Borromean windows of AABB and its parts, in hollow wells

Particles move in the three-dimensional continuum at zero total momentum, with H = Σkᵢpᵢ² + gΣxᵢⱼ v(rᵢⱼ), p = −i∇ and v(r) = −r² exp(−r). Here k = ħ²/2m is 1/2 for A and 1 for B, and x is 0.53 for AA, 1 for AB and 0.67 for BB. Like particles are bosons. For AAB, ABB and AABB, numbered as written, bound the critical g above which H has negative spectrum. Which can be bound while none of their parts is?

Bounds are rounded outwards (lower ones down, upper ones up), which can only narrow a proved window. The table's ratios come from the printed bounds, and are also rounded outwards.

Counting nodes at zero energy shows that p² + gv first binds at g₀ ∈ [0.21685, 0.21686]. So a pair binds at g₀(kᵢ + kⱼ)/x, which is in [0.4091, 0.4092] for AA, [0.3252, 0.3253] for AB and [0.6473, 0.6474] for BB.
If the kinetic energy T is at least Σaᵢⱼpᵢⱼ², with each pᵢⱼ conjugate to rᵢⱼ, then H ≥ 0 for g ≤ g₀ min(a/x). The naive shares (kᵢ + kⱼ)/(number of bodies − 1) drop each pair's overall motion, and Hall and Post's (kᵢ + kⱼ)(mᵢ + mⱼ)/Σm do not. Better still, take a simplex with squared edges Dᵢⱼ, put (Dⱼₗ − Dᵢₗ)/2Dᵢⱼ of each spectator's pₗ into pᵢⱼ, match T whenever pᵢ = −pⱼ and the rest vanish, and tune D until a is nearly proportional to x. Shares and their equations are exact rationals, used unrounded, and decimals of a/x are rounded down. In the other direction, a trial state has negative energy above g = ⟨T⟩/⟨−Σxv⟩.

AAB. For AA and AB, the naive a/x = (0.9433, 3/4) gives 0.1626, and Hall and Post's (1.509, 9/10) gives 0.1951. Edges D₁₂ = 11 and D₁₃ = 12 give p₁₂ = (p₁ − p₂)/2 and p₁₃ = (p₁ − p₃)/2 + (1/24)p₂. Matching needs
a₁₂ + (121/288) a₁₃ = 1
(1/4) a₁₂ + (745/576) a₁₃ = 3/2
so T = (764/1369) p₁₂² + (1440/1369) (p₁₃² + p₂₃²). Now a/x ≥ (1.052, 1.051), and nothing binds up to 0.2279. A Gaussian with ⟨r²⟩ ≈ (52.8, 57.0) has ⟨T⟩ ≤ 0.1068 and ⟨Σxv⟩ ≤ −0.3217, so its energy is negative from g = 0.3320.

ABB. For AB and BB, the naive a/x = (3/4, 1.492) gives 0.1626, and Hall and Post's (9/8, 1.492) gives 0.2439. Edges D₁₂ = 29 and D₂₃ = 41 give p₁₂ = (p₁ − p₂)/2 + (6/29)p₃ and p₂₃ = (p₂ − p₃)/2. Matching needs
1.0859 a₁₂ + (1/4) a₂₃ ≈ 1.5
0.9994 a₁₂ + a₂₃ ≈ 2
so T ≈ 1.196 (p₁₂² + p₁₃²) + 0.8046 p₂₃². Now a/x ≥ (1.196, 1.200), and nothing binds up to 0.2593. A Gaussian with ⟨r²⟩ ≈ (52.8, 73.4) has ⟨T⟩ ≤ 0.1267 and ⟨Σxv⟩ ≤ −0.3345, so its energy is negative from g = 0.3788.

AABB. For AA, AB and BB, the naive a/x = (0.6289, 1/2, 0.9950) gives 0.1084, and Hall and Post's (1.257, 3/4, 0.9950) gives 0.1626. Edges D₁₂ = 29, D₁₃ = 36 and D₃₄ = 47 give p₁₂ = (p₁ − p₂)/2, p₁₃ = (p₁ − p₃)/2 + (7/72)p₂ + (11/72)p₄ and p₃₄ = (p₃ − p₄)/2. Matching needs
a₁₂ + 0.6489 a₁₃ ≈ 1
(1/4) a₁₂ + 1.4803 a₁₃ + (1/4) a₃₄ ≈ 1.5
1.7045 a₁₃ + a₃₄ ≈ 2
so T ≈ 0.4544 p₁₂² + 0.8408 (p₁₃² + p₁₄² + p₂₃² + p₂₄²) + 0.5668 p₃₄². Now a/x ≥ (0.8572, 0.8408, 0.8460), and nothing binds up to 0.1823. A Gaussian with ⟨r²⟩ ≈ (46.5, 56.0, 72.0) has ⟨T⟩ ≤ 0.1748 and ⟨Σxv⟩ ≤ −0.6556, so its energy is negative from g = 0.2667.

Sums of correlated Gaussians (their number and time in brackets) give upper bounds. The last column is the critical g relative to the g at which one of the cluster's pairs first binds, so it is at most 1.
cluster | critical g ≥ | ≤, small basis | ≤, large basis | ratio
AAB | 0.2279 | 0.2727 (8, 0.1 s) | 0.2714 (32, 1.4 s) | [0.700, 0.835]
ABB | 0.2593 | 0.3044 (8, 0.1 s) | 0.3026 (32, 0.9 s) | [0.797, 0.931]
AABB | 0.1823 | 0.2304 (10, 0.4 s) | 0.2297 (48, 10 s) | [0.560, 0.707]
AAB is bound with no bound part for 0.2714 < g ≤ 0.3252. ABB is bound with no bound part for 0.3026 < g ≤ 0.3252. AABB has negative spectrum before any pair does, but AAB is only excluded up to 0.2279, so which of them binds first is undecided.